Levels of the one-dimensional well (1 + 2x²)e^(−x²), from integrals of the potential

On the whole line, H = −d²/dx² − g v(x), with v = (1 + 2x²)e^(−x²). Write its levels as −κ², with κ₁ > κ₂ > …. Bound κ₁ for g = 0.1, 0.3, 0.85, 1.5, 3 and 8, using only integrals of v and its derivatives. Relative errors are in brackets.

Bounds are rounded outwards (lower ones down, upper ones up). Percentages come from the printed numbers.

The Faddeev–Zakharov trace identities say that Σκ = I₁ + m₀, Σκ³ = I₃ − 3m₂, Σκ⁵ = I₅ + 5m₄ and Σκ⁷ = I₇ − 7m₆. The I are the Korteweg–de Vries integrals below, and mₙ = −∫₀^∞ kⁿ ln|t(k)| dk/π, where t is the transmission amplitude. Since |t| ≤ 1, the mₙ are moments of a positive measure, and dropping them gives bounds that alternate in direction.

Here v′ = (2x − 4x³)e^(−x²) and v″ = (2 − 16x² + 8x⁴)e^(−x²). Over the whole line, and enclosed in interval arithmetic,
∫v = 2√π ≈ 3.54490770
∫v² = 11√2 √π/8 ≈ 3.44661388
∫v³ = 32√3 √π/27 ≈ 3.63849496
∫v⁴ = 1145√π/512 ≈ 3.96378840
∫v′² = 7√2 √π/8 ≈ 2.19329974
∫vv′² = 40√3 √π/81 ≈ 1.516039567
∫v″² = 33√2 √π/8 ≈ 10.33984163

I₁ = (1/4)∫gv ≈ 0.886226925g
I₃ = (3/16)∫g²v² ≈ 0.646240102g²
I₅ = (5/32)∫(g³v³ − g²v′²/2) ≈ 0.568514838g³ − 0.171351542g²
I₇ = (35/256)∫(g⁴v⁴ − 2g³vv′² + g²v″²/5) ≈ 0.541924195g⁴ − 0.414542069g³ + 0.282730045g²

For g ≤ 0.85 there is exactly one level: I₁ > 0 requires one, a wall at x = 0 removes at most one, and a validated node count finds none on either side of it. So κ₁ lies above I₁ and I₅^(1/5) (if I₅ > 0), and below I₃^(1/3) and I₇^(1/7). Cauchy–Schwarz does better: m₂² ≤ m₀m₄ raises the lower bound, and m₄² ≤ m₂m₆ lowers the upper one. Errors are measured from the middle of the node count's interval.
- g = 0.1: the four integrals are about 0.0886227, 0.00646240, −0.00114500 and 0.00246695. So κ₁ is above 0.088 (42%), and below 0.187 (24%) and 0.425 (182%). Cauchy–Schwarz leaves 0.102 (32%) to 0.181 (20%), and node counting gives 0.1505 < κ₁ < 0.1506.
- g = 0.3: the four integrals are about 0.265868, 0.0581616, −0.0000717382 and 0.0186427. So κ₁ is above 0.265 (28%), and below 0.388 (5.5%) and 0.567 (54%). Cauchy–Schwarz leaves 0.331 (10%) to 0.381 (3.6%), and node counting gives 0.3676 < κ₁ < 0.3677.
- g = 0.85: the four integrals are about 0.753293, 0.466908, 0.225338 and 0.232580. So κ₁ is above 0.753 (1.6%) and 0.742 (3.0%), and below 0.776 (1.5%) and 0.812 (6.2%). Cauchy–Schwarz leaves 0.7626 (0.30%) to 0.7665 (0.21%), and node counting gives 0.76487 < κ₁ < 0.76488.

With any number of levels, κ₁³ ≤ I₃, κ₁⁷ ≤ I₇ and κ₁² ≥ I₅/I₃. If κ₁³ has to exceed I₃/2, then κ₁⁵ + (I₃ − κ₁³)^(5/3) ≥ I₅ is stronger.
- g = 1.5: the four integrals are about 1.32934, 1.45404, 1.53320 and 1.98055. So κ₁ is below 1.133 (3.4%) and 1.1026 (0.65%), and above 1.026 (6.3%) and 1.079 (1.5%). As I₁ exceeds the best upper bound, there are at least two levels. Node counting gives 1.09550 < κ₁ < 1.09551, and numerically κ ≈ 1.096 and 0.4263, whose cubes make up 96% of I₃.
- g = 3: the four integrals are about 2.65868, 5.81616, 13.8077 and 35.2478. So κ₁ is below 1.80 (9.1%) and 1.664 (0.84%), and above 1.54 (6.7%) and 1.6490 (0.072%). As I₁ exceeds the best upper bound, there are at least two levels. Node counting gives 1.65019 < κ₁ < 1.65020, and numerically κ ≈ 1.650 and 1.096, whose cubes make up 99.9% of I₃.
- g = 8: the four integrals are about 7.08982, 41.3594, 280.113 and 2025.57. So κ₁ is below 3.46 (22%) and 2.97 (4.6%), and above 2.60 (8.4%). As I₁ exceeds twice the best upper bound, there are at least three levels. Node counting gives 2.839 < κ₁ < 2.840, and numerically κ ≈ 2.840, 2.440, 1.555 and 0.4548, whose cubes make up 99.8% of I₃.